Frustrating spins 1/2 on a pentagonal prism

All 10 sites have spin s = 1/2. H = Σ J Sᵢ·Sⱼ over 15 bonds:
J = 4 on 1–5, 2–3, 3–4, 4–5, 6–10, 7–8, 8–9, 9–10
J = −1 on 1–6
J = x on 1–2, 2–7, 3–8, 4–9, 5–10, 6–7
As x rises from 0, bound the first point x* at which the ground state's total spin changes.

Bounds are rounded outwards (lower ones down, upper ones up), and the intercepts and slopes of the states' lines are rounded up. Percentages come from the printed bounds.

Write H = A + xB. For x ≤ 0, Lieb–Mattis applies to the sublattices {1,2,4,6,7,9} and {3,5,8,10}, of spins 6×1/2 = 3 and 4×1/2 = 2, so S = 1. Let E be the lowest energy with S = 1, and F that of the other 5 sectors. Certified diagonalization (<0.1 s) gives, at x = 0:
S | multiplets | energy ≥ | slope ⟨B⟩ ≤
0 | 42 | −15.280 | −0.341
1 | 90 | −15.511 | 0.504
2 | 75 | −11.157 | 0.938
3 | 35 | −6.692 | 0.852
4 | 9 | 0.513 | 1.501
The one sector left out has energy ≥ 7.749.

Split B into solvable pieces, with S(…) summing spins:
  0.5 S₂·S(1,7) ≥ −0.5×(1/2)×(1 + 1) = −0.5; likewise S₇·S(2,6)
  0.5 S₁·S₂ ≥ −0.5×(1/2)×(1/2 + 1) = −0.375; likewise S₆·S₇
  S₃·S₈ ≥ −(1/2)×(1/2 + 1) = −0.75
  S₄·S₉ ≥ −(1/2)×(1/2 + 1) = −0.75
  S₅·S₁₀ ≥ −(1/2)×(1/2 + 1) = −0.75
Pairs in several pieces get their full J: 2×0.5 = 1 on 1–2, 2–7 (and pairs equivalent by symmetry). So B ≥ −2×0.5 − 2×0.375 − 0.75 − 0.75 − 0.75 = −4. By Weyl, F ≥ −15.28 − 4x while E's state at x = 0 gives E ≤ −15.51 + 0.504x, so x* ≥ 0.23/4.504 ≥ 0.0510.

E and F are concave, so they lie above their chords and below their states' lines ⟨A⟩ + x⟨B⟩. The spin holds while one of E's lines is under F's chords, and has changed once one of F's lines is under E's chords. A coarse scan first finds the spin changed at x = 0.5, so start there.
x = 0.5: E ≥ −15.308 with line −15.457 + 0.302x, and F ≥ −15.489 (S = 0) with line −15.239 − 0.496x.
  −15.51 + 0.504x minus F's chord is −0.23 at 0 and 0.231 at 0.5, so x* ≥ 0.5×0.23/0.461 ≥ 0.249.
  −15.239 − 0.496x minus E's chord is 0.272 at 0 and −0.179 at 0.5, so x* ≤ 0.5×0.272/0.451 ≤ 0.302.
x = 0.28: E ≥ −15.385 with line −15.494 + 0.396x, and F ≥ −15.387 (S = 0) with line −15.267 − 0.427x.
  −15.494 + 0.396x minus F's chord is −0.214 at 0 and 0.00388 at 0.28, so x* ≥ 0.28×0.214/0.21788 ≥ 0.2750.
  −15.267 − 0.427x minus E's chord is 0.244 at 0 and −0.00156 at 0.28, so x* ≤ 0.28×0.244/0.24556 ≤ 0.2783.
x = 0.277: E ≥ −15.3854 with line −15.4951 + 0.3964x, and F ≥ −15.3855 (S = 0) with line −15.2673 − 0.4263x.
  −15.4951 + 0.3964x minus F's chord is −0.2151 at 0 and 0.0002028 at 0.277, so x* ≥ 0.277×0.2151/0.2153028 ≥ 0.2767.
  −15.2673 − 0.4263x minus E's chord is 0.0000149 at 0.277 and −0.001664 at 0.28, so x* ≤ 0.277 + 0.003×0.0000149/0.0016789 ≤ 0.2771.

So 0.2767 ≤ x* ≤ 0.2771. The width is 0.14% of the lower end, and Weyl's bound reached 18% of that end. To first order in x, S = 0 would cross at (−15.28 + 15.511)/(0.504 + 0.341) ≈ 0.273. Classical spins start to cant near 0.119. Further diagonalization finds a ground state with S = 0 at x = 0.278, 0.5, 1, 1.5, 2, 3, 5 and 10.